Lattice gas on the square-kagome lattice, with V₁, V₂, V₃, W, ε_A and ε_B

The infinite square-kagome lattice has sites (−1,−1), (1,−1), (−1,1), (1,1) of type A and (3,0), (0,3) of type B, repeated with periods (6,0) and (0,6), with metric R² = x² + y². Each site has an occupation n = 0 or 1, and H = Σ V nᵢnⱼ + Σ W nᵢnⱼnₖ, counting each pair once, with couplings labelled by symmetry class. A particle also costs ε_A on type A and ε_B on type B. W acts on every image of the triangle (1,−1), (3,0), (1,1) (2/3 per site).

class | R² | example | pairs per site
1 | 4 | (−1,1) to (1,1), A–A | 2/3
2 | 5 | (1,1) to (3,0), A–B | 4/3
3 | 8 | (−1,−1) to (1,1), A–A | 1/3

Bound the least energy per site E₀ at each density θ from 0 to 1, for (V₁, V₂, V₃, W, ε_A, ε_B) = (4, 2, 1, 2, 0, 4), (20, 12, 7, 9, 14, 0), (5, 2, 4, −2, 0, 0), (10, 6, 2, 3, 0, 1) and (10, 7, 6, −2, 0, 2).

With spatial averages θ = ⟨n⟩, P = ⟨nᵢnⱼ⟩ and T = ⟨nᵢnⱼnₖ⟩, the energy per site is E = (2/3)V₁P₁ + (4/3)V₂P₂ + (1/3)V₃P₃ + (2/3)WT + (2/3)ε_A θ_A + (1/3)ε_B θ_B. An inequality that holds in every state of a small cluster can be averaged over all the cluster's symmetry images. That makes it a linear constraint on these moments in any configuration, periodic or not. Below, a, b, c, … are the values on a cluster's sites, in order, and brackets give the classes of their pairs. Coexisting domains of two structures attain the chord between their points (θ, E). Kanamori's method proves a chord to be E₀ by writing E minus the chord as a sum of nonnegative terms. Overall θ = (2θ_A + θ_B)/3.

For (4, 2, 1, 2, 0, 4), E = (4/3)θ_B + (8/3)P₁ + (8/3)P₂ + (1/3)P₃ + (4/3)T. A search of periodic cells suggests these structures, with moments (θ_A, θ_B, P₁, P₂, P₃, T):
I: the empty lattice; (0, 0, 0, 0, 0, 0); θ = 0, E = 0
II: particles only where x + y ≡ 1 mod 3 (6-site cell); (1/4, 0, 0, 0, 0, 0); θ = 1/6, E = 0
III: particles only where x − y ≡ 1, 2 mod 3 (6-site cell); (1/2, 0, 0, 0, 1/2, 0); θ = 1/3, E = 1/6
IV: vacancies only where x + y ≡ 1, 2 mod 3 (6-site cell); (1/2, 1, 0, 1/2, 1/2, 0); θ = 2/3, E = 17/6
V: vacancies only where x − y ≡ 1 mod 3 (6-site cell); (3/4, 1, 1/2, 3/4, 1/2, 1/2); θ = 5/6, E = 11/2
VI: the full lattice; (1, 1, 1, 1, 1, 1); θ = 1, E = 25/3

Chord I–II is exact, as E = (4/3)θ_B + (8/3)P₁ + (8/3)P₂ + (1/3)P₃ + (4/3)T ≥ 0.
On the square a (−1,−1), b (1,−1), c (−1,1), d (1,1) [types AAAA; ab, ac, bd, cd in class 1; ad, bc in 3], the integer N = a+b+c+d has ⟨N⟩ = 4θ_A and ⟨N²⟩ = 4θ_A + 8P₁ + 4P₃, so (N−1)(N−2) ≥ 0 gives L₁ = 1 − 4θ_A + 4P₁ + 2P₃ ≥ 0.
Chord II–III is exact, as E − (θ − 1/6) = (1/6)L₁ + θ_B + 2P₁ + (8/3)P₂ + (4/3)T ≥ 0.
On (−1,1), (1,1) [types AA; in class 1], L₂ = ⟨(1−a)(1−b)⟩ = 1 − 2θ_A + P₁ ≥ 0.
On the triangle a (1,−1), b (3,0), c (1,1) [types ABA; ac in 1; ab, bc in 2], (a+b+c−1)(a+b+c−2) ≥ 0 gives L₃ = 1 − 2θ_A − θ_B + P₁ + 2P₂ ≥ 0.
On the sites of L₁, N = a+b+c+d has ⟨N⟩ = 4θ_A and ⟨N²⟩ = 4θ_A + 8P₁ + 4P₃, so (N−2)(N−3) ≥ 0 gives L₄ = 3 − 8θ_A + 4P₁ + 2P₃ ≥ 0.
Chord III–IV is exact, as E − (8θ − 5/2) = (2/3)L₂ + (4/3)L₃ + (1/6)L₄ + (4/3)T ≥ 0.
On (3,0), (1,1) [types BA; in class 2], L₅ = ⟨(1−a)(1−b)⟩ = 1 − θ_A − θ_B + P₂ ≥ 0.
On (1,−1), (3,0), (1,1) [types ABA; ab, bc in class 2; abc in T], L₆ = ⟨b(1−a)(1−c)⟩ = θ_B − 2P₂ + T ≥ 0.
Chord IV–V is exact, as E − (16θ − 47/6) = 2L₂ + (1/6)L₄ + (16/3)L₅ + (4/3)L₆ ≥ 0.
On (−1,−1), (1,1) [types AA; in class 3], L₇ = ⟨(1−a)(1−b)⟩ = 1 − 2θ_A + P₃ ≥ 0.
Chord V–VI is exact, as E − (17θ − 26/3) = (8/3)L₂ + (16/3)L₅ + (4/3)L₆ + (1/3)L₇ + (1/3)(1 − θ_B) ≥ 0.

So at chemical potential μ the ground state has θ = 1/6 for 0 < μ < 1, θ = 1/3 for 1 < μ < 8, θ = 2/3 for 8 < μ < 16 and θ = 5/6 for 16 < μ < 17. A linear program at fixed θ also bounds E₀, starting from the range that the one-site moments leave each term alone (Fréchet's inequalities). The table gives its bound at the θ of II, III, IV and V as larger clusters are admitted, and the worst gap there, relative to the 157/162 by which IV beats a random arrangement with the same θ, which has E = 308/81.

θ | 1/6 | 1/3 | 2/3 | 5/6 | gap
each term alone (Fréchet) | 0 | 0 | 8/3 | 11/2 | 17%
plus L on ≤ 3 sites | 0 | 0 | 8/3 | 11/2 | 17%
plus L on ≤ 4 sites | 0 | 1/6 | 17/6 | 11/2 | 0

For (20, 12, 7, 9, 14, 0), E = (28/3)θ_A + (40/3)P₁ + 16P₂ + (7/3)P₃ + 6T. The candidates are:
I: θ = 0, E = 0
VII: vacancies on type A and particles on type B; (0, 1, 0, 0, 0, 0); θ = 1/3, E = 0
VIII: particles only where x − y ≡ 2, 3 mod 6 (6-site cell); (1/4, 1, 0, 1/4, 0, 0); θ = 1/2, E = 19/3
IV: θ = 2/3, E = 83/6
V: θ = 5/6, E = 179/6
VI: θ = 1, E = 47

Chord I–VII is exact, as E = (28/3)θ_A + (40/3)P₁ + 16P₂ + (7/3)P₃ + 6T ≥ 0.
Chord VII–VIII is exact, as E − (38θ − 38/3) = 8L₃ + (14/3)(1 − θ_B) + (16/3)P₁ + (7/3)P₃ + 6T ≥ 0.
Chord VIII–IV is exact, as E − (45θ − 97/6) = (7/6)L₁ + 8L₃ + 7(1 − θ_B) + (2/3)P₁ + 6T ≥ 0.
Chord IV–V is exact, as E − (96θ − 301/6) = (26/3)L₂ + (7/6)L₄ + 28L₅ + 6L₆ + 10(1 − θ_B) ≥ 0.
Chord V–VI is exact, as E − (103θ − 56) = (40/3)L₂ + 28L₅ + 6L₆ + (7/3)L₇ + (37/3)(1 − θ_B) ≥ 0.
So θ = 1/3 for 0 < μ < 38, θ = 1/2 for 38 < μ < 45, θ = 2/3 for 45 < μ < 96 and θ = 5/6 for 96 < μ < 103.

For (5, 2, 4, −2, 0, 0), E = (10/3)P₁ + (8/3)P₂ + (4/3)P₃ − (4/3)T. The candidates are:
I: θ = 0, E = 0
VII: θ = 1/3, E = 0
VIII: θ = 1/2, E = 2/3
IX: vacancies only where x ≡ 1 mod 3 (6-site cell); (1/2, 1, 1/4, 1/2, 0, 1/4); θ = 2/3, E = 11/6
V: θ = 5/6, E = 11/3
VI: θ = 1, E = 6

On the sites of L₆, ⟨ab(1−c) + bc(1−a)⟩ = 2P₂ − 2T, so L₈ = P₂ − T ≥ 0.
Chord I–VII is exact, as E = (4/3)L₈ + (10/3)P₁ + (4/3)P₂ + (4/3)P₃ ≥ 0.
On (1,−1), (3,0), (1,1) [types ABA; ac in 1; ab, bc in 2; abc in T], L₉ = ⟨(1−a)(1−b)(1−c)⟩ = 1 − 2θ_A − θ_B + P₁ + 2P₂ − T ≥ 0.
Chord VII–VIII is exact, as E − (4θ − 4/3) = (4/3)L₉ + 2P₁ + (4/3)P₃ ≥ 0.
Chord VIII–IX is exact, as E − (7θ − 17/6) = (1/2)L₁ + (4/3)L₉ + (1 − θ_B) + (1/3)P₃ ≥ 0.
Chord IX–V is exact, as E − (11θ − 11/2) = (1/2)L₄ + (1/3)L₇ + (4/3)L₉ + (7/3)(1 − θ_B) ≥ 0.
Chord V–VI is exact, as E − (14θ − 8) = 2L₂ + (4/3)L₇ + (4/3)L₉ + (10/3)(1 − θ_B) ≥ 0.
So θ = 1/3 for 0 < μ < 4, θ = 1/2 for 4 < μ < 7, θ = 2/3 for 7 < μ < 11 and θ = 5/6 for 11 < μ < 14. At θ = 2/3 the linear program's bound, with Fréchet's inequalities always kept, drops from 11/6 to 4/3 without L₉. No other single L matters there.

For (10, 6, 2, 3, 0, 1), E = (1/3)θ_B + (20/3)P₁ + 8P₂ + (2/3)P₃ + 2T. The candidates are:
I: θ = 0, E = 0
II: θ = 1/6, E = 0
X: particles only where x + y ≡ 2, 4, 9 mod 12 (12-site cell); (1/4, 1/2, 0, 0, 0, 0); θ = 1/3, E = 1/6
VIII: θ = 1/2, E = 7/3
IV: θ = 2/3, E = 14/3
V: θ = 5/6, E = 11
VI: θ = 1, E = 53/3

Chord I–II is exact, as E = (1/3)θ_B + (20/3)P₁ + 8P₂ + (2/3)P₃ + 2T ≥ 0.
Chord II–X is exact, as E − (θ − 1/6) = (1/6)L₁ + 6P₁ + 8P₂ + (1/3)P₃ + 2T ≥ 0.
Chord X–VIII is exact, as E − (13θ − 25/6) = (1/6)L₁ + 4L₃ + 2P₁ + (1/3)P₃ + 2T ≥ 0.
Chord VIII–IV is exact, as E − (14θ − 14/3) = (1/3)L₁ + 4L₃ + (1/3)(1 − θ_B) + (4/3)P₁ + 2T ≥ 0.
Chord IV–V is exact, as E − (38θ − 62/3) = (16/3)L₂ + (1/3)L₄ + 12L₅ + 2L₆ + (7/3)(1 − θ_B) ≥ 0.
Chord V–VI is exact, as E − (40θ − 67/3) = (20/3)L₂ + 12L₅ + 2L₆ + (2/3)L₇ + 3(1 − θ_B) ≥ 0.
So θ = 1/6 for 0 < μ < 1, θ = 1/3 for 1 < μ < 13, θ = 1/2 for 13 < μ < 14, θ = 2/3 for 14 < μ < 38 and θ = 5/6 for 38 < μ < 40.

For (10, 7, 6, −2, 0, 2), E = (2/3)θ_B + (20/3)P₁ + (28/3)P₂ + 2P₃ − (4/3)T. The candidates are:
I: θ = 0, E = 0
II: θ = 1/6, E = 0
X: θ = 1/3, E = 1/3
VIII: θ = 1/2, E = 3
XI: vacancies only at (1,−1), (−3,0), (1,1), (5,1), (−1,5), with periods (6,6), (6,−6) (12-site cell); (1/2, 3/4, 1/4, 1/4, 0, 0); θ = 7/12, E = 9/2
IV: θ = 2/3, E = 19/3
V: θ = 5/6, E = 34/3
VI: θ = 1, E = 52/3

Chord I–II is exact, as E = (4/3)L₈ + (2/3)θ_B + (20/3)P₁ + 8P₂ + 2P₃ ≥ 0.
Chord II–X is exact, as E − (2θ − 1/3) = (1/3)L₁ + (4/3)L₈ + (16/3)P₁ + 8P₂ + (4/3)P₃ ≥ 0.
Chord X–VIII is exact, as E − (16θ − 5) = (1/3)L₁ + (10/3)L₃ + (4/3)L₉ + (2/3)P₁ + (4/3)P₃ ≥ 0.
Chord VIII–XI is exact, as E − (18θ − 6) = (2/3)L₁ + (8/3)L₃ + (4/3)L₅ + (4/3)L₉ + (2/3)P₃ ≥ 0.
Chord XI–IV is exact, as E − (22θ − 25/3) = (2/3)L₁ + (4/3)L₃ + (1/3)L₄ + 4L₅ + (4/3)L₉ ≥ 0.
Chord IV–V is exact, as E − (30θ − 41/3) = (4/3)L₂ + L₄ + (20/3)L₅ + (4/3)L₉ + (4/3)(1 − θ_B) ≥ 0.
Chord V–VI is exact, as E − (36θ − 56/3) = (16/3)L₂ + (20/3)L₅ + 2L₇ + (4/3)L₉ + (10/3)(1 − θ_B) ≥ 0.
So θ = 1/6 for 0 < μ < 2, θ = 1/3 for 2 < μ < 16, θ = 1/2 for 16 < μ < 18, θ = 7/12 for 18 < μ < 22, θ = 2/3 for 22 < μ < 30 and θ = 5/6 for 30 < μ < 36. At θ = 1/3 the linear program's bound drops from 1/3 to 1/6 without L₁. No other single L matters there.

The searches whose results were kept took 0.5 s.